Lattice gas on the 1/5-depleted square lattice, with V₁, V₁′ and W

The infinite 1/5-depleted square lattice consists of the integer points (x, y) with x + 2y not divisible by 5, with metric R² = x² + y². Each site has an occupation n = 0 or 1, and H = Σ V nᵢnⱼ + Σ W nᵢnⱼnₖ, counting each pair once, with couplings labelled by symmetry class. W acts on every image of the right triangle (1,0), (2,0), (1,1) (1 per site).

class | R² | example | pairs per site
1 | 1 | (1,0) to (2,0) | 1
1′ | 1 | (0,1) to (1,1) | 1/2

Bound the least energy per site E₀ at each density θ from 0 to 1, for (V₁, V₁′, W) = (5, −2, 2), (20, 17, 1), (3, 3, −1), (20, −19, −6) and (−12, 4, −1).

With spatial averages θ = ⟨n⟩, P = ⟨nᵢnⱼ⟩ and T = ⟨nᵢnⱼnₖ⟩, the energy per site is E = V₁P₁ + (1/2)V₁′P₁′ + WT. An inequality that holds in every state of a small cluster can be averaged over all the cluster's symmetry images. That makes it a linear constraint on these moments in any configuration, periodic or not. Below, a, b, c, … are the values on a cluster's sites, in order, and brackets give the classes of their pairs. Coexisting domains of two structures attain the chord between their points (θ, E). Kanamori's method proves a chord to be E₀ by writing E minus the chord as a sum of nonnegative terms.

For (5, −2, 2), E = 5P₁ − P₁′ + 2T. A search of periodic cells suggests these structures, with moments (θ, P₁, P₁′, T):
I: the empty lattice; (0, 0, 0, 0); E = 0
II: particles only where 2x − y ≡ 2, 3 mod 5 (4-site cell); (1/2, 0, 1/2, 0); E = −1/2
III: vacancies only where 3x + y ≡ 1, 4 mod 10 (8-site cell); (3/4, 1/2, 3/4, 1/4); E = 9/4
IV: the full lattice; (1, 1, 1, 1); E = 6

On the pair a (0,1), b (1,1) [in class 1′], L₁ = ⟨b(1−a)⟩ = θ − P₁′ ≥ 0.
Chord I–II is exact, as E + θ = L₁ + 5P₁ + 2T ≥ 0.
On (1,0), (2,0) [in class 1], L₂ = ⟨(1−a)(1−b)⟩ = 1 − 2θ + P₁ ≥ 0.
On the square a (1,0), b (2,0), c (1,1), d (2,1), add these lines, whose means follow the arrows:
  −(a + b + c + d) → −4θ
  abc + abd + acd + bcd → 4T
Over 2⁴ states the least sum is −2, so L₃ = 1 − 2θ + 2T ≥ 0.
Chord II–III is exact, as E − (11θ − 6) = L₁ + 5L₂ + L₃ ≥ 0.
On (1,0), (2,0), (1,1) [ab, ac in class 1; abc in T], L₄ = ⟨a(1−b)(1−c)⟩ = θ − 2P₁ + T ≥ 0.
Chord III–IV is exact, as E − (15θ − 9) = L₁ + 9L₂ + 2L₄ ≥ 0.

So at chemical potential μ the ground state has θ = 1/2 for −1 < μ < 11 and θ = 3/4 for 11 < μ < 15. A linear program at fixed θ also bounds E₀, starting from the range that the one-site moment leaves each term alone (Fréchet's inequalities). At the θ of II and III these already give E₀ ≥ −1/2 and 9/4, which they attain. The L add nothing there.

For (20, 17, 1), E = 20P₁ + (17/2)P₁′ + T. The candidates are:
I: θ = 0, E = 0
V: particles only where x + y ≡ 0 mod 2 (8-site cell); (1/2, 0, 0, 0); E = 0
VI: vacancies only where 2x − y ≡ 3 mod 5 (4-site cell); (3/4, 1/2, 1/2, 1/4); E = 29/2
IV: θ = 1, E = 59/2

Chord I–V is exact, as E = 20P₁ + (17/2)P₁′ + T ≥ 0.
On the sites of L₁, L₅ = ⟨(1−a)(1−b)⟩ = 1 − 2θ + P₁′ ≥ 0.
Chord V–VI is exact, as E − (58θ − 29) = 20L₂ + (1/2)L₃ + (17/2)L₅ ≥ 0.
Chord VI–IV is exact, as E − (60θ − 61/2) = 22L₂ + L₄ + (17/2)L₅ ≥ 0.
So θ = 1/2 for 0 < μ < 58 and θ = 3/4 for 58 < μ < 60.

For (3, 3, −1), E = 3P₁ + (3/2)P₁′ − T. The candidates are:
I: θ = 0, E = 0
V: θ = 1/2, E = 0
IV: θ = 1, E = 7/2

On (1,0), (2,0), (1,1) [ac in class 1; abc in T], L₆ = ⟨ac(1−b)⟩ = P₁ − T ≥ 0.
Chord I–V is exact, as E = L₆ + 2P₁ + (3/2)P₁′ ≥ 0.
Chord V–IV is exact, as E − (7θ − 7/2) = 2L₂ + (3/2)L₅ + L₆ ≥ 0.
So θ = 1/2 for 0 < μ < 7. At θ = 1/2 the linear program's bound, with Fréchet's inequalities always kept, drops from 0 to −1/2 without L₆. No other single L matters there.

For (20, −19, −6), E = 20P₁ − (19/2)P₁′ − 6T. The candidates are:
I: θ = 0, E = 0
II: θ = 1/2, E = −19/4
IV: θ = 1, E = 9/2

Chord I–II is exact, as E + (19/2)θ = (19/2)L₁ + 6L₆ + 14P₁ ≥ 0.
Chord II–IV is exact, as E − ((37/2)θ − 14) = (19/2)L₁ + 14L₂ + 6L₆ ≥ 0.
So θ = 1/2 for −19/2 < μ < 37/2. At θ = 1/2 the linear program's bound drops from −19/4 to −31/4 without L₆. No other single L matters there.

For (−12, 4, −1), E = −12P₁ + 2P₁′ − T. The candidates are:
I: θ = 0, E = 0
VII: particles only where 3x + y ≡ 1, 2, 8, 9 mod 10 (8-site cell); (1/2, 1/2, 0, 1/2); E = −13/2
IV: θ = 1, E = −11

Chord I–VII is exact, as E + 13θ = 13L₄ + 14L₆ + 2P₁′ ≥ 0.
Chord VII–IV is exact, as E − (−9θ − 2) = 13L₄ + 2L₅ + 14L₆ ≥ 0.
So θ = 1/2 for −13 < μ < −9.

The searches whose results were kept took 0.3 s.